A one-dimensional cluster A₃B with contact forces

The real line holds three bosons A of mass 9 and one particle B of mass 2. H = Σpᵢ²/2mᵢ + Σgᵢⱼδ(xᵢ − xⱼ) over six pairs (ħ = 1), where g(AA) = −3 and g(AB) = −1. Is A₃B stable, and where is the bottom E of its spectrum?

Decimal bounds, including those on the margin of stability, are rounded outwards (lower ones down, upper ones up). Percentages come from the printed bounds.

A pair of reduced mass μ has the cusp exp(−κ|x|), with κ = −μg: κ(AA) = 3 × 9/2 = 27/2 and κ(AB) = 1 × 18/11 = 18/11. So A₂ is bound at −½ × 27/2 × 3 = −81/4 and AB is bound at −½ × 18/11 × 1 = −9/11.

Hall–Post: the internal kinetic energy is the sum of the pairs' relative ones with weights (mᵢ + mⱼ)/29, and each weight divides that pair's energy. That gives E ≥ −3 × (81/4)/(18/29) − 3 × (9/11)/(11/29) = −101007/968 ≥ −104.3461.

Barta: E is at least the least Hψ/ψ of any positive ψ. The product ψ of the six cusps cancels every δ, and decays in each gap at the rate a = Σκ of the pairs spanning it. With vᵢ = −∂ᵢ ln ψ/mᵢ, the two orderings up to reflection have
ordering | a | v | Hψ/ψ = −Σ½mv² | probability
AAAB | 315/11, 333/11, 54/11 | −35/11, −2/11, 31/11, 27/11 | −11025/242 − 18/121 − 8649/242 − 729/121 = −10584/121 | 35/41
AABA | 315/11, 333/11, 315/11 | −35/11, −2/11, 9/11, 35/11 | −11025/242 − 18/121 − 81/121 − 11025/242 = −11124/121 | 6/41
The least value, in AABA, proves E ≥ −11124/121 ≥ −91.9339. The probabilities go as 1/Πa, and averaging gives E ≤ −39744/451 ≤ −88.1241.

The v need not be a gradient. Squaring ∂ᵢ + mᵢvᵢ proves E ≥ −max Σ½mv² whenever the separation speeds of two neighbours, before and after their exchange, add up to at least −2g: 6 for AA and 2 for AB. The optimum rounds to this, with v reversed and negated in mirror images.
ordering | v | Σ½mv²
AAAB | −3.19, −0.19, 2.81, 2.58 | 88.14375
AABA | −3.14, −0.14, 0.86, 3.09 | 88.16245
In AAAB, for instance, AA has 2 × 3 = 6 and AB has −0.23 + 2.23 = 2 with AABA. Hence E ≥ −88.16245.

For an upper bound, let the rate in a gap depend freely on the two groups that it separates: a = 28.6 for A–A₂B, 5.1 for B–A₃ and 30.3 for A₂–AB.
ordering | probability | v | Σ½mv² | contacts Σga
AAAB | 0.8487 | −143/45, −17/90, 2.8, 2.55 | 87.39 | −85.8 − 90.9 − 5.1 = −181.8
AABA | 0.1513 | −143/45, −17/90, 0.85, 143/45 | 91.77 | −85.8 − 30.3 − 28.6 = −144.7
The unrounded entries give E ≤ −88.1369, and sums of 3, 8 and 24 such functions, with identical particles told apart and then symmetrized, give −88.1390, −88.1398 and −88.1401 (0.62 s).

Against E ≤ −88.1401, relative gaps are 18% for Hall–Post, 4.3% for Barta and 0.0075% for the unrounded v, whose bound is −88.1467 (8 ms). Uncertified, the optimum's multipliers (and the trial state) give probability 0.843 (0.847) to AAAB and 0.157 (0.153) to AABA, while ⟨δ⟩ is 18.11 (18.11) for AA and 4.44 (4.44) for AB.

The same bound on the fragments gives thresholds of −81 for B + A₃, at least −23.4507 for A + A₂B and −927/44 for A₂ + AB. So A₃B is stable, by at least 7.1401 and at most 7.1467, against B + A₃.